Glauber dynamics of the Ising ferromagnet in a field on the pyrochlore lattice

Every site of the pyrochlore lattice (each site has 6 neighbours) has a spin + or −. A configuration's weight has a factor 3/2 per bond with equal spins and 2 per +. At rate 1 each site is redrawn given the rest. Bound the generator's least nonzero decay rate Δ, for all large periodic systems whose sides are multiples of 6 cells.

All bounds and ranges are rounded outwards (lower limits down, upper ones up). The percentage width comes from the printed bounds.

Dobrushin's bound. A one-site difference between two coupled copies heals at rate 1. It spreads to a neighbour no faster than its influence, the total variation by which it changes that neighbour's law. So Δ ≥ 1 − Σ influence. Throughout, outside neighbours are treated as independent, even if shared or adjacent, which only adds cases. A site's law, as one neighbour (the partner) changes, with one row for each value of its odds:
other neighbours | odds +:− without the partner | P(+) if the partner is +, − | influence (decimals rounded up)
+++++ | 243:16 | 729/761, 81/89 | 0.0479
++++− | 27:4 | 81/89, 9/11 | 90/979
+++−− | 3:1 | 9/11, 2/3 | 5/33
++−−− | 4:3 | 2/3, 8/17 | 10/51
+−−−− | 16:27 | 8/17, 32/113 | 360/1921
−−−−− | 64:243 | 32/113, 128/857 | 0.1339
Here 1 − (6·10/51) is −3/17, so it fails.

Pairs. Minus the generator is a sum H of projectors hₓ = 1 − (conditional average over site x), which commute unless adjacent, so H² ≥ H + Σ{h,h′} over bonds. Also {h,h′} ≥ −c(h + h′), with c the two sites' maximal correlation given the rest. The largest distinct values:
their odds without each other | joint weights | c²
4:3, 4:3 | [[16,8], [8,9]] | 80²/(24·17·24·17) = 100/2601
So the largest c equals the largest influence, and this gains nothing on Dobrushin.

Clusters. A semidefinite program shares the products in H² among the bonds and the connected sets of k sites, so that each set's Σb{h,h′} + Σah is ≥ 0 for every boundary. Then Δ ≥ 1 − Σa, summed over the sets that contain a site.
k | shapes | boundary cases | Δ ≥ (each a constant) | Δ ≥ (each a depends on the neighbours) | unknowns in the latter | seconds
2 | 1 | 21 | fails (≈ −0.18) | fails (≈ −0.0046) | 12 | 0.02
3 | 2 | 161 | fails (≈ −0.15) | 0.0448 | 57 | 0.2
4 | 3 | 881 | fails (≈ −0.076) | 0.0877 | 125 | 7
Without the positive products of non-neighbours, k = 4 gives 0.0747.

Upper bound. Δ ≤ ⟨H²⟩/⟨H⟩ for any test function. Take Σεₓuₓ, with u = 1, −1 on +, − and ε of one sign. With dₓ = hₓuₓ, the ratio is 1 + 2Σ_bonds Re(ε*ε′)⟨dd′⟩/Σ_sites |ε|²⟨d²⟩. Each average lies between its extremes over all boundary conditions of a surrounding patch:
patch | ⟨d²⟩ | ⟨dd′⟩ | Δ ≤
10 sites (0.02 s) | 0.218 to 0.748 | −0.122 to −0.014 | 0.888
14 sites (0.04 s) | 0.221 to 0.73 | −0.117 to −0.014 | 0.885
20 sites (0.5 s) | 0.226 to 0.656 | −0.104 to −0.015 | 0.863
Per cell, the last is 1 + (−24·0.015)/(4·0.656). So 0.0877 ≤ Δ ≤ 0.863, a width of 90% of the upper bound.